Two electrons in C₂H₂¹²⁺, with neighbouring nuclei 0.4 bohr apart

Nuclei of charges 1, 6, 6 and 1 are fixed in that order on a line, 0.4 bohr apart. In atomic units and in the continuum, an electron has h = −∇²/2 − Σ Zₖ/rₖ. Bound the lowest level E of H = h₁ + h₂ + 1/r₁₂.

Final and intermediate bounds are rounded outwards (lower ones down, upper ones up). Gaps come from the printed bounds.

1. The united atom. Sharing the kinetic energy and the repulsion as 1/14, 3/7, 3/7, 1/14 makes H an average of ions of charge 14. Their bare ground state has ⟨r₁₂⟩ = 5/32, so Bazley's projection gives E ≥ −196 + min(32/5, 147/2) = −189.6.

2. The two lowest levels e₁ and e₂ of h. With K = (κ² − ∇²)/2, each 1/rₖ is K/κ on e^(−κrₖ) and at most K/(2κ) on its K-orthogonal complement (Coulomb Sturmians). In K's inner product their normalized overlap is S = (1 + κd)e^(−κd) at distance d. So h's nth level is at least −κ²/2 if Σ Zₖ + λₙ ≤ 2κ, where λₙ is the nth largest eigenvalue of SₖₗZₗ.
At κ = 10.3, S is at most 0.0832 (d = 0.4), 0.0025 (d = 0.8) and 0.0001 (d = 1.2), and λ₁ is at most the largest row sum with the weights 0.093, 1, 1, 0.093:
nuclei 1 and 4: 1 + (6·0.0832 + 6·0.0025 + 0.093·0.0001)/0.093 ≤ 6.530
nuclei 2 and 3: 6 + 6.093·0.0832 + 0.093·0.0025 ≤ 6.508
As 14 + 6.530 ≤ 2·10.3, e₁ ≥ −10.3²/2 ≥ −53.05.
At κ = 9.76, S, rounded up by less than 0.001, is 0.099, 0.004 and 0.001, and by interlacing λ₂ is at most the largest absolute row sum after subtracting 0.098 from every S:
nuclei 1 and 4: 0.902 + 6·0.001 + 6·0.095 + 0.098 = 1.576
nuclei 2 and 3: 6·0.902 + 7·0.001 + 0.095 = 5.514
As 14 + 5.514 ≤ 2·9.76, e₂ ≥ −47.63. Without repulsion, E ≥ −2·53.05 = −106.1.

3. Projecting on the unknown orbital. With Δ = e₂ − e₁, the dipole sum rule limits each coordinate's variance in h's ground state to 1/(2Δ), so ⟨r₁₂⟩ ≤ √(3/Δ) for two electrons in it. Bazley's bound 2e₁ + min(√(Δ/3), Δ) rises with both levels, so their lower bounds may stand in.
E ≥ −2·53.05 + min(√(5.42/3), 5.42) ≥ −104.76.

4. A trial state. Put both electrons in e^(−s) at nucleus 2, with s = 6r. Its kinetic energy is (1/2)·6², its self-repulsion is (5/8)·6, and its potential is 6·v(s), with v = 1/s − (1/s + 1)e^(−2s).
Charge 6 at the centre: v = 1.
Charge 7 at distance 0.4: s = 2.4 and v ≥ 0.40500.
Charge 1 at distance 0.8: s = 4.8 and v ≥ 0.20825.
So E ≤ 6² − 12·(6 + 7·0.40500 + 0.20825) + (5/8)·6 ≤ −68.76.

Result: −104.76 ≤ E ≤ −68.76. Relative to the trial state's total binding, 68.76, the gaps are 176% (united atom), 54.3% (no repulsion) and 52.4% (sum rule). A Gaussian basis gives e₁ ≈ −40.02 and e₂ ≈ −28.79 (uncertified), with which step 3 would give −78.11.